Young-diagram inequalities for the SU(3) ladder with staggered dimerization

For each n ∈ ℤ, the sites aₙ and bₙ have three states (colours), P swaps two sites, and

H = Σₙ [4 P(bₙ, aₙ₊₁) + 2 P(aₙ, bₙ₊₁) + P(aₙ, bₙ)].

Bound the ground-state energy per cell, e, in exact rationals.

Bounds and percentage ranges are rounded outwards (lower ends down, upper ends up). The gap and percentages come from the printed bounds.

Averaged over n, let x = ⟨P(bₙ, aₙ₊₁)⟩, y = ⟨P(aₙ, bₙ₊₁)⟩ and z = ⟨P(aₙ, bₙ)⟩, so that e = 4x + 2y + z. A block here is two groups of sites, with one coupling inside each and one between them. The sum P(A) of all swaps in a group equals Σ(column − row) over the boxes of its Young diagram, which has at most three rows and is written by row lengths. The swaps across are P(A; B) = P(A ∪ B) − P(A) − P(B), and α⊗β → γ gives the diagrams of A, B and A ∪ B. A block's lowest level, averaged over its images under the lattice's symmetries, is a linear inequality on the means, and a linear program combines these.

Single bonds give x ≥ −1, y ≥ −1 and z ≥ −1, so e ≥ −4 − 2 − 1 = −7. Such blocks of three gain nothing in x, y and z alone.

Blocks of four sites:
- P(a₁, a₂; b₁, b₂) is least for [11]⊗[2] → [211], at −2 + 1 − 1 = −2, tied with [2]⊗[11] → [211] and [2]⊗[2] → [22], so x + y + 2z ≥ −2 (the last optimum had −4).
Then e = (7/2)x + (1/2)(x + y + 2z) + (3/2)y ≥ −7/2 − 1 − 3/2 = −6. An optimal point is x = −1, y = −1, z = 0. Such blocks of five or six gain nothing in x, y and z alone.

Bring in the uncoupled p = ⟨P(aₙ, aₙ₊₂) + P(bₙ, bₙ₊₂)⟩/2, which must cancel in the end:
- 2P(a₁, a₃; b₂) − P(a₁, a₃) is least for [11]⊗[1] → [111], at 2(−3 + 1) − (−1) = −3, tied with [2]⊗[1] → [21], so 2x + 2y − p ≥ −3.
- P(b₁, a₄; a₂, b₃) is least for [11]⊗[2] → [211], at −2 + 1 − 1 = −2, tied with [2]⊗[11] → [211] and [2]⊗[2] → [22], so x + p ≥ −1.
Then e = (5/4)x + (1/2)(x + y + 2z) + (3/4)(2x + 2y − p) + (3/4)(x + p) ≥ −5/4 − 1 − 9/4 − 3/4 = −21/4 = −5.25. An optimal point is x = −1, y = −1/2, z = −1/4, p = 0.

All two-group blocks of up to six among seven consecutive sites (ordered a₁, b₁, a₂, …), with 9 unknowns, stay at −21/4. The uncoupled p was picked with hindsight, by trying subsets of the means in this program's certificate.

From above, take products of antisymmetrized blocks. A swap is −1 inside one, and between blocks its mean is the chance of equal colours. Periods of 1, 2, 3 and 4 cells were searched.
- Single sites, repeated every cell: give colour 1 to a₁ and colour 2 to b₁. Then x = 0, y = 0 and z = 0, so e ≤ 0.
- Pairs, repeated every three cells: antisymmetrize b₁a₂ in colours {1, 2}, b₂a₃ in colours {2, 3} and b₃a₄ in colours {1, 3}. Then x = −1, y = 1/4 and z = 1/4, so e ≤ −13/4 = −3.25.
- Up to three sites: nothing lower was found.

Numerically, weighted clusters of 9 sites certify e ≥ −4.558 (1 s), and a matrix-product state of bond dimension 32 certifies e ≤ −4.106 (3 s). The gap between the rational bounds −21/4 and −13/4 is 2.00, about 31% of the best upper bound's depth below the infinite-temperature energy of 7/3. By the numerical bounds, the rational lower bound's own error is 34 to 58% of that gap.

The matrix-product state has x = −0.8614, y = −0.4073, z = 0.1534 and p = 0.0820 (uncertified). Its excess over −21/4, which includes its own error, is the sum of each inequality's slack times its multiplier:

inequality | slack | multiplier | product
x ≥ −1 | 0.1386 | 5/4 | 0.1733
x + y + 2z ≥ −2 | 1.0381 | 1/2 | 0.5191
2x + 2y − p ≥ −3 | 0.3806 | 3/4 | 0.2855
x + p ≥ −1 | 0.2206 | 3/4 | 0.1655

These products, from the rounded means, add up to 1.1434.

With coupling J on the z bonds, e = 4x + 2y + Jz. Leaving out the uncoupled pairs, the inequalities above give:

J | optimal x, y, z | e ≥
0 to 4 | −1, −1, 0 | −6
4 to 16 | −1, 1, −1 | −2 − J